How strongly can an electron–hole liquid bind?

Electrons of charge −1 and principal masses 1, 1 and 5 neutralize holes of charge 1 and principal masses 4, 4 and 40, in three dimensions, with Coulomb forces, in Hartree units. Both are fermions, whose numbers of flavours (spins and valleys, electrons first) are (1, 1), (2, 1), (2, 8), (4, 4) or (6, 2). We bound e, the least energy per hole over all numbers of particles.

The ratios of lower to upper bounds come from the printed numbers, and are rounded up.

Freeze one species, and let the other, with ν flavours and density ρ, move among them. By the Lieb–Thirring inequality its kinetic energy is at least K∫ρ^(5/3), with K = 0.3(6π²/(1.456ν))^(2/3)/m, where the geometric mean mass m is 1.71 for electrons and 8.618 for holes. Each step is rounded to the safe side.

Baxter's inequality bounds the whole Coulomb energy by −pΣ1/Dᵢ, Dᵢ being a moving particle's distance to the nearest frozen one, and p = 3. Add and subtract μ for each moving particle. Minimizing over ρ, the well (p/r − μ)₊ around each frozen particle costs at most w/√μ, with w = (π²/2)(0.6/K)^(3/2)p³. So e ≥ −μ − w/√μ.

Flavours | (1, 1) | (2, 1) | (2, 8) | (4, 4) | (6, 2)
electrons move: K | 2.074 | 1.307 | 1.307 | 0.8234 | 0.6283
w | 20.74 | 41.45 | 41.45 | 82.88 | 124.4
best μ | 4.76 | 7.55 | 7.55 | 12.0 | 15.7
e ≥ | −14.3 | −22.7 | −22.7 | −36.0 | −47.1
holes move: K | 0.4116 | 0.4116 | 0.1029 | 0.1633 | 0.2593
w | 234.6 | 234.6 | 1877 | 938.4 | 469.0
best μ | 24.0 | 24.0 | 95.9 | 60.4 | 38.0
e ≥ | −71.9 | −71.9 | −288 | −182 | −115

Thomas–Fermi theory keeps the screening. By Teller's theorem its molecules lie above their separate atoms. For an atom of charge z, any screened potential zχ(br)/r with χ(0) = 1 gives E ≥ −1.6π(0.6/K)^(3/2)z^(5/2)I/√b − z²bJ/2, with I = ∫χ^(5/2)dy/√y and J = ∫χ′²dy. The best b turns that into −cz^(7/3)/K.

χ(y) | I, a Beta function | J | c ≤
(1 − y)⁵, cut at 1 | B(1/2, 27/2) = 0.4869 | 25/9 | 2.298
(1 − y)⁶, cut at 1 | B(1/2, 16) = 0.4466 | 36/11 | 2.291
(1 + y)^(−1) | B(1/2, 2) = 1.3333 | 1/3 | 2.219
(1 + y)^(−5/2) | B(1/2, 23/4) = 0.7554 | 25/24 | 2.221

By the Lieb–Oxford inequality, exchange and correlation gain at most 1.64∫ρ^(4/3). A share x of the kinetic energy caps that at 1.64²/(4xK) for each moving particle. So e ≥ −a/(1 − x) − s/x, which at best is −(√a + √s)², with the atoms' a = 2.219/K and s = 0.6724/K. Finally, split H = (T₁ + θV) + (T₂ + (1 − θ)V) to use both kinetic energies. Bounds −A and −B go with the coupling's square, so e ≥ −θ²A − (1 − θ)²B, or −AB/(A + B) at best.

Flavours | (1, 1) | (2, 1) | (2, 8) | (4, 4) | (6, 2)
electrons move: a | 1.070 | 1.698 | 1.698 | 2.695 | 3.532
s | 0.3243 | 0.5145 | 0.5145 | 0.8167 | 1.071
e ≥ | −2.58 | −4.09 | −4.09 | −6.48 | −8.50
holes move: a | 5.392 | 5.392 | 21.57 | 13.59 | 8.558
s | 1.634 | 1.634 | 6.535 | 4.118 | 2.594
e ≥ | −13.0 | −13.0 | −51.9 | −32.7 | −20.6
electrons' θ, by Teller | 0.83 | 0.76 | 0.93 | 0.83 | 0.71
e ≥, both, by Baxter | −12.0 | −17.3 | −21.1 | −30.1 | −33.5
e ≥, both, by Teller | −2.16 | −3.12 | −3.80 | −5.41 | −6.02

From above, distant excitons with a spherical 1s orbital and the direction-averaged reduced mass 120/109 give e ≤ −0.5504. Fermi seas at hole density n give tn^(2/3) − un^(1/3), or −u²/(4t) at best.

Flavours | (1, 1) | (2, 1) | (2, 8) | (4, 4) | (6, 2)
t, kinetic | 3.195 | 2.208 | 1.812 | 1.268 | 1.141
u, exchange | 1.715 | 1.533 | 1.116 | 1.080 | 1.147
e ≤, seas | −0.230 | −0.266 | −0.171 | −0.229 | −0.288
best lower/best upper | 3.93 | 5.67 | 6.91 | 9.83 | 11.0

So the matter is stable, and its binding is known to within a factor that runs from 3.93 to 11.0.